A particle in a convex octagon

The vertices are A(1, 0), B(6, 0), C(8, 1), D(7, 4), E(6, 5), F(1, 4), G(0, 3) and H(0, 1). Bound the lowest eigenvalue λ of the continuum −∇² with hard walls.

Bounds are rounded outwards (lower ones down, upper ones up), and mean energies are rounded up. Gaps and errors come from the printed bounds.

Each side has a linear function d that vanishes on it, and a point's distance from it is d/|∇d|.

side | function | length | value at (4, 2) | length/distance
AB | d₁ = y | 5 | 2 | 5/2
BC | d₂ = 2y + 6 − x | √5 | 6 | 5/6
CD | d₃ = 25 − 3x − y | √10 | 11 | 10/11
DE | d₄ = 11 − x − y | √2 | 5 | 2/5
EF | d₅ = x + 19 − 5y | √26 | 13 | 2
FG | d₆ = x + 3 − y | √2 | 5 | 2/5
GH | d₇ = x | 2 | 4 | 1/2
HA | d₈ = x + y − 1 | √2 | 5 | 2/5

The area is S = 31.5, the perimeter P = 21.740, and the last column adds up to Q = 7.9424. As 16d₁ + d₃ + 3d₅ = 82, the inradius is R ≤ 82/(16 + √10 + 3√26) ≤ 2.380. With j = 2.4048255… the first zero of J₀, the classical inequalities for convex regions give:

name | inequality | bound
Hersch | λ ≥ (π/2R)² | 0.4355
Makai | λ ≥ (πP/4S)² | 0.2938
Faber–Krahn | λ ≥ πj²/S | 0.5767
Pólya–Szegő | λ ≤ j²Q/2S | 0.7291
Pólya | λ ≤ (πP/2S)² | 1.176

Next, |∇ψ|² = (1/10)(∂xψ − 3∂yψ)² + (1/10)(3∂xψ + ∂yψ)². The longest chords in these directions are (25/16)×(1, −3) (between B and (71/16, 75/16)) and (12/5)×(3, 1) (between H and (36/5, 17/5)). On a chord t×v, the squared derivative along v costs at least π²/t², so λ ≥ π²(128/3125 + 5/288) ≥ 0.5756.

Barta's bound is the infimum of −∇²φ/φ for a positive φ. With φ = d₁^0.8 d₂^0.2 d₃^0.9 d₅ d₇^0.8 d₈^0.3 that ratio is

0.16/d₁² + 0.8/d₂² + 0.9/d₃² + 0.16/d₇² + 0.42/d₈² − 0.64/(d₁d₂) + 1.44/(d₁d₃) + 8/(d₁d₅) − 0.48/(d₁d₈) − 0.36/(d₂d₃) + 4.4/(d₂d₅) + 0.32/(d₂d₇) − 0.12/(d₂d₈) − 3.6/(d₃d₅) + 4.32/(d₃d₇) + 2.16/(d₃d₈) − 1.6/(d₅d₇) + 2.4/(d₅d₈) − 0.48/(d₇d₈).

Exact Bernstein coefficients on 12 triangles show it to be at least 0.512. At (3.9, 2.4), where d = (2.4, 6.9, 10.9, 4.7, 10.9, 4.5, 3.9, 5.3), it is 0.5138. This bound is below Faber–Krahn's.

Crouzeix–Raviart elements prove λ₂ ≥ 1.24, so Temple's bound is mean − variance/(1.24 − mean). The trial states are d₁d₂d₃d₄d₅d₆d₇d₈ times a polynomial. The mean energy and variance below belong to the polynomial that is best for Temple, and Rayleigh's upper bound has its own.

degree | terms | mean | variance | Temple | Rayleigh | gap/Rayleigh | time
0 | 1 | 0.7286 | 0.2813 | 0.1785 | 0.7286 | 76% | 10 ms
1 | 3 | 0.7319 | 0.2581 | 0.2239 | 0.7255 | 69% | 10 ms
2 | 6 | 0.7160 | 0.190005 | 0.3533 | 0.6915 | 49% | 10 ms
4 | 15 | 0.7145 | 0.14364 | 0.4411 | 0.6806 | 35% | 20 ms
6 | 28 | 0.70756 | 0.120524 | 0.4811 | 0.6770 | 29% | 40 ms
8 | 45 | 0.70141 | 0.10053 | 0.5147 | 0.67573 | 24% | 70 ms

Lehmann–Goerisch with 1131 quintic finite-element functions gives 0.6747369 ≤ λ ≤ 0.6747377. Measured from the latter, Temple's error at degree 8 is about 160 times Rayleigh's. At D, with 153.4°, ψ grows as r^1.17, but these polynomials as r².